Gap at charge neutrality in the continuum model of graphene twisted by 0.9°, with a sublattice mass

Write wave vectors in the basis of two unit moiré reciprocal vectors, the second 60° anticlockwise of the first, so that G has integer entries and K = (1/3, 1/3). In one valley and in meV, layer 1 has 270 σ·p + 10 σz with p = k + G + K, and layer 2 has 270 σ·p with p = k + G − K. Tunnelling from 2 to 1 is T = Σ (110 σ·n) exp(iq·r), over q = (−1/3, −1/3), (2/3, −1/3), (−1/3, 2/3), where n is q's direction turned anticlockwise by 90°. Number the bands in order as …, −1, 1, …, continuing from the bare cones. Bound Δ = min E₁(k) − max E₋₁(k).

Bounds, including those on ‖W‖ and |k| below, are rounded outwards (lower ones down, upper ones up). Percentages and bounds on Δ come from the printed numbers.

T has two off-diagonal entries, each 110 times a sum of three phases. So W, which is all of H but the kinetic term, has ‖W‖ ≤ 3×110 + 10 = 340.

H has no lowest level, so a truncated matrix A gives no bound by itself. In the window |E| < 27, and for |k| ≤ 0.578, an omitted wave keeps a margin d = 270(|G ± K| − 0.578) − 340 − 27. If every d is positive, the omitted block of H − E has an inverse between ±1/d, even while W is being switched on. So by the Schur complement, with N states kept, bands −1 and 1 lie between levels N/2 and N/2 + 1 of A − R and the same levels of A + R, where R = Σ W|p⟩⟨p|W/d over the omitted states. A bound counts only if it falls inside the window. Where a coarse search puts the edges:

states | least d | E₋₁ at K′, in A | certified | E₁ at K′, in A | certified
24 | 270(√(7/3) − 0.578) − 367 ≈ −110.6 | −4.869 | no bound | 4.869 | no bound
48 | 270(√(13/3) − 0.578) − 367 ≈ 39.0 | −4.874 | not both in the window | 4.874 | not both in the window
108 | 270(√(25/3) − 0.578) − 367 ≈ 256.4 | −4.680 | [−4.698, −4.661] | 4.680 | [4.661, 4.698]
168 | 270(√(37/3) − 0.578) − 367 ≈ 425.1 | −4.6792 | [−4.6793, −4.6790] | 4.6792 | [4.6790, 4.6793]

In A, E₋₁ is too low with 24, 48 or 108 states, and E₁ is too high with 24, 48 or 108 states. Threefold rotations leave 1/3 of the zone, a polygon with corners Γ = (0, 0), M′ = (1/2, −1/2), M = (0, 1/2), K′ = (2/3, −1/3) and K = (1/3, 1/3).

k | bare cones | E₋₁ | E₁
Γ | −155.9, 155.9 | [−22.74, −22.73] | [22.73, 22.74]
M′ | −77.9, 77.9 | [−10.00, −9.99] | [9.99, 10.00]
K | 0, 0 | [−5.32, −5.31] | [5.31, 5.32]
K′ | 0, 0 | [−4.68, −4.67] | [4.67, 4.68]

A is affine in k. On a triangle, the top Ritz value of A + R in the centre's states up to band −1 is convex, and so greatest at a corner. Six triangles give E₋₁ ≤ 9.14:

corners | top Ritz value there
Γ, M, K | 3.94, −1.50, 8.63
Γ, (1/3, −1/6), (1/6, 1/6) | −15.59, −6.59, −6.69
Γ, M′, K′ | 3.90, −1.41, 9.14
(1/6, 1/6), (1/3, −1/6), K | −11.04, −0.25, 8.63
(1/3, −1/6), (1/2, 0), K | −0.02, −7.98, 7.47
(1/3, −1/6), K′, (1/2, 0) | −6.31, 2.09, −4.61

For E₁, add to A − R a large multiple of the projector on the centre's states up to band −1. By its rank, the least eigenvalue is still at most the level that bounds E₁. That is concave, and so least at a corner. Six triangles give E₁ ≥ −9.24:

corners | least eigenvalue there
Γ, M, K | −4.11, 1.44, −8.73
Γ, (1/3, −1/6), (1/6, 1/6) | 15.55, 6.55, 6.65
Γ, M′, K′ | −4.06, 1.35, −9.24
(1/6, 1/6), (1/3, −1/6), K | 11.03, 0.17, −8.73
(1/3, −1/6), (1/2, 0), K | −0.07, 7.96, −7.56
(1/3, −1/6), K′, (1/2, 0) | 6.26, −2.13, 4.57

Conversely, E₋₁ ≥ −4.67929 at K′ and E₁ ≤ 4.67929 there too, so Δ ≤ 9.35858. The slack is the distance to that, as a share of its size. Now bisect the worst cell repeatedly, each half keeping its parent's bound if that is better.

triangles | max E₋₁ ≤ | min E₁ ≥ | Δ ≥ | slack | time
6 + 6 | 9.14 | −9.24 | −18.38 | 296% | 0.4 s
24 + 24 | −0.90 | 0.87 | 1.77 | 81% | 2.3 s
100 + 100 | −4.67896 | 4.67896 | 9.35792 | 0.0071% | 10 s

So 9.35792 ≤ Δ ≤ 9.35858 meV. Discarding the cells whose bounds rule them out puts the maximum within 0.0046 of K′ and the minimum within 0.0046 of K′, up to symmetry.